Weighted cluster bounds for the Hubbard model on the square lattice of columnar dimers at n = 1

Spin-½ electrons move on an infinite two-dimensional lattice with sites A and B in each cell. Each cell's bonds, with the far end's cell offset in brackets, are of three types:
  α (dimers): A–B, with t = 1
  β (between dimers): B–A(1,0), with t = 0.7
  γ (between dimers): A–A(0,1), B–B(0,1), with t = 0.7
Each site has four bonds.

  H = −Σ_bonds t T_ij + Σ_sites (U/2) q_i²,

with T_ij = Σ_σ (c†_iσ c_jσ + h.c.) and q_i = n_i − 1. Here U = 3. There is n = 1 electron per site, and e is the ground-state energy per site. How well do clusters of 2 to 8 sites, and stars, bound e from below?

Bounds are rounded outwards (lower ones down, upper ones up), and levels are rounded down unless marked “about”. Unless stated otherwise, gaps and percentages come from the printed numbers.

Single bonds. Sharing each site's terms equally among its bonds writes H as a sum of two-site operators h.
  α, 1 per cell: h = −T_12 + 0.375(q_1² + q_2²). With N = 0 to 4 electrons the lowest levels are 0.75, −0.625, 0.375 − 0.125√265 ≥ −1.6599, −0.625 and 0.75.
  β, 1 per cell: h = −0.7 T_12 + 0.375(q_1² + q_2²). The levels are 0.75, −0.325, −1.0744, −0.325 and 0.75.
  γ, 2 per cell: the same h as β.
The minima add, so e ≥ [−1.6599 − 1.0744 + 2 × (−1.0744)]/2 ≥ −2.4416.

Stars. Give each site its own terms and half of each of its bonds. Its neighbours then enter through a single orbital 2, with hopping ½√(Σt²).
  Σt² = 1² + 3 × 0.7², so h = −√0.6175 T_12 + 1.5 q_1², with lowest levels 1.5, 0.75 − 0.1√118 ≥ −0.3363, 0.75 − 0.05√1213 ≥ −0.9915, 0.75 − 0.1√118 ≥ −0.3363 and 1.5 for N = 0 to 4.
So e ≥ 2 × (−0.9915)/2 = −0.9915.

Upper bounds come from trial states. Uncorrelated sites, filled at random so as to minimize just the on-site terms, have energy 0. A Hartree–Fock state in a doubled cell (local spins up to 0.33, hardly any net spin) gives e ≤ −0.6492. Separate strips holding 7/8 of the bonds, in matrix-product states of bond dimension 120, give e ≤ −0.6475. A gap is the distance from a lower bound to −0.6492, relative to the energy 0.6492 gained over the uncorrelated sites.

Anderson's clusters. Averaging a ground state over the lattice's symmetries keeps its energy and gives equivalent terms equal means. All sites are equivalent. So if a cluster operator h has the same total coefficient, for each type of term, as one cell of H, then 2e = ⟨h⟩, which is at least the lowest level λ of h over all sectors of particle number and Sᶻ. Particle–hole symmetry makes a chemical potential unnecessary. A cluster's means refer to the lowest state of h, or to a mixture if there are several. Several clusters (I, II, …) may share h, and then their λ add. In equal sharing, each of them counts once for every symmetric copy that it has per cell. The table gives the lower bound on e when each total is shared equally, and when the shares are optimized. Sites are named by position, so B10 is site B of cell (1,0).
row | sites | shape | bonds | largest sector | equal weights | optimized | gap | seconds
(a) | A00 B00 A01; A00 B00 A10 | path; path | 1α 1γ; 1α 1β | 9 | −1.8206 | −1.6850 | 160% | 0.1
(b) | A00 B00 B01 A10 | star | 1α 1β 1γ | 36 | −1.4291 | −1.2513 | 93% | 0.1
(c) | A00 B00 A01 B01 A10 | 4-ring, one dangling site | 2α 1β 2γ | 100 | −1.2391 | −1.1360 | 75% | 0.2
(d) | B00 A01 B01 B02 A11 | star | 1α 1β 2γ | 100 | −1.2055 | −0.9914 | 53% | 0.2
(e) | A00 B00 A01 B01 A10 A11 | two 4-rings | 2α 2β 3γ | 400 | −1.0896 | −1.0090 | 55% | 0.4
(f) | A00 B00 A01 B01 B02 A11 | 4-ring, two dangling sites | 2α 1β 3γ | 400 | −1.1617 | −0.9760 | 50% | 0.6
(g) | A00 B00 A01 B01 A02 B02 A11 | two 4-rings, one dangling site | 3α 1β 4γ | 1225 | −1.1877 | −0.9647 | 49% | 1
(h) | A00 B00 A01 B01 A10 B10 A11 B11 | three 4-rings | 4α 2β 4γ | 4900 | −1.0555 | −0.9536 | 47% | 3
(i) | B01 A10 B10 A11 B11 A12 B12 A21 | two 4-rings, two dangling sites | 3α 2β 4γ | 4900 | −1.1146 | −0.9412 | 45% | 4
With equal weights (g) and (i) each lose to some smaller cluster. Optimized, (d) with 5 sites beats every equal-weight row. At equal size, optimized (d) beats (c), (f) beats (e) and (i) beats (h) despite having fewer bonds.

Number the sites as listed, from 1. Row (a) has bonds α 12, γ 13 in I and α 12, β 23 in II. Its optimized weights round to
  h on I = −0.67 T_12 − 1.4 T_13 + 1.45 q_1² − 0.02 q_2² + 0.57 q_3².
  h on II = −0.33 T_12 − 0.7 T_23 − 0.01 q_1² + 0.73 q_2² + 0.28 q_3².
With 0, 1, 2, … electrons the lowest levels are about 2.00, −0.59, −2.247, −2.250, −2.247, −0.59, 2.00 on I; 1.00, −0.30, −1.120, −1.121, −1.120, −0.30, 1.00 on II. The proved minima give e ≥ [−2.2503 − 1.1209]/2 = −1.6856. A separate certificate, not shown, has less rounded coefficients, and its own minima over all particle numbers give −1.6850.

Row (d) has bonds α 23, β 35, γ 13 34. Its optimized weights round to
  h = −T_23 − 0.7 T_35 − 1.4(T_13 + T_34)/2 + 0.01 q_2² + 2.99 q_3².
The levels are about 3.00, −0.66, −1.979, −1.983, −1.983, −1.983, −1.983, −1.983, −1.979, −0.66, 3.00. The proved minimum gives e ≥ −1.9828/2 = −0.9914.

Row (f) has bonds α 12 34, β 46, γ 13 24 45. Its optimized weights round to
  h = −0.14 T_12 − 0.86 T_34 − 0.7 T_46 − 0.17 T_13 − 0.69 T_24 − 0.54 T_45 + 0.22 q_1² + 0.03 q_2² + 0.2 q_3² + 2.48 q_4² − 0.03 q_5² + 0.1 q_6².
The levels are about 3.00, −0.14, −1.45, −1.74, −1.910, −1.953, −1.952, −1.953, −1.910, −1.74, −1.45, −0.14, 3.00. The proved minimum gives e ≥ −1.9532/2 = −0.9766. A separate certificate with less rounded coefficients gives −0.9760.

Row (i) has bonds α 23 45 67, β 14 58, γ 24 35 46 57. In its certificate, h is the sum over rows of the coefficient times the average of the operators.
operators | equal share | mean at equal shares (uncertified) | optimized coefficient, rounded
T_ij on α bonds, total −1:
  T_23, T_67 | 2/3 | 1.43 | −0.16
  T_45 | 1/3 | 0.39 | −0.84
q_i², total 3:
  q_1², q_8² | 1/4 | 0.26 | 0.12
  q_2², q_3², q_6², q_7² | 1/2 | 0.31 | 0.43
  q_4², q_5² | 1/4 | 0.36 | 2.45
The terms that leave no choice add −0.7(T_14 + T_58)/2 − 1.4(T_24 + T_35 + T_46 + T_57)/4.
The levels are about 3.00, 0.76, −0.81, −1.17, −1.50, −1.66, −1.78, −1.837, −1.882, −1.837, −1.78, −1.66, −1.50, −1.17, −0.81, 0.76, 3.00. The proved minimum gives e ≥ −1.8823/2 ≥ −0.9412. Equal weights let ⟨T_23⟩ exceed ⟨T_45⟩ by 1.04, and the optimum brings both to about 0.99.

Reweighting (i) gains 0.1734, or 37% of its gap at equal weights. By the unrounded bounds of separate runs, reweighting only T_ij gives 47% of that gain and only q_i² gives 10%.

The gap 0.2920 of (i) splits among the terms of H by the difference of their uncertified means:
term | coefficient per site | mean in the bound | in the best trial state | part of the gap
T_ij on α bonds | −0.5 | 0.990 | 0.913 | 0.039
T_ij on β bonds | −0.35 | 1.050 | 0.632 | 0.146
T_ij on γ bonds | −0.7 | 0.806 | 0.555 | 0.176
q_i² | 1.5 | 0.324 | 0.278 | −0.069

Result: −0.9412 ≤ e ≤ −0.6492, a gap of 45%. The lower bound comes from row (i), as worked above.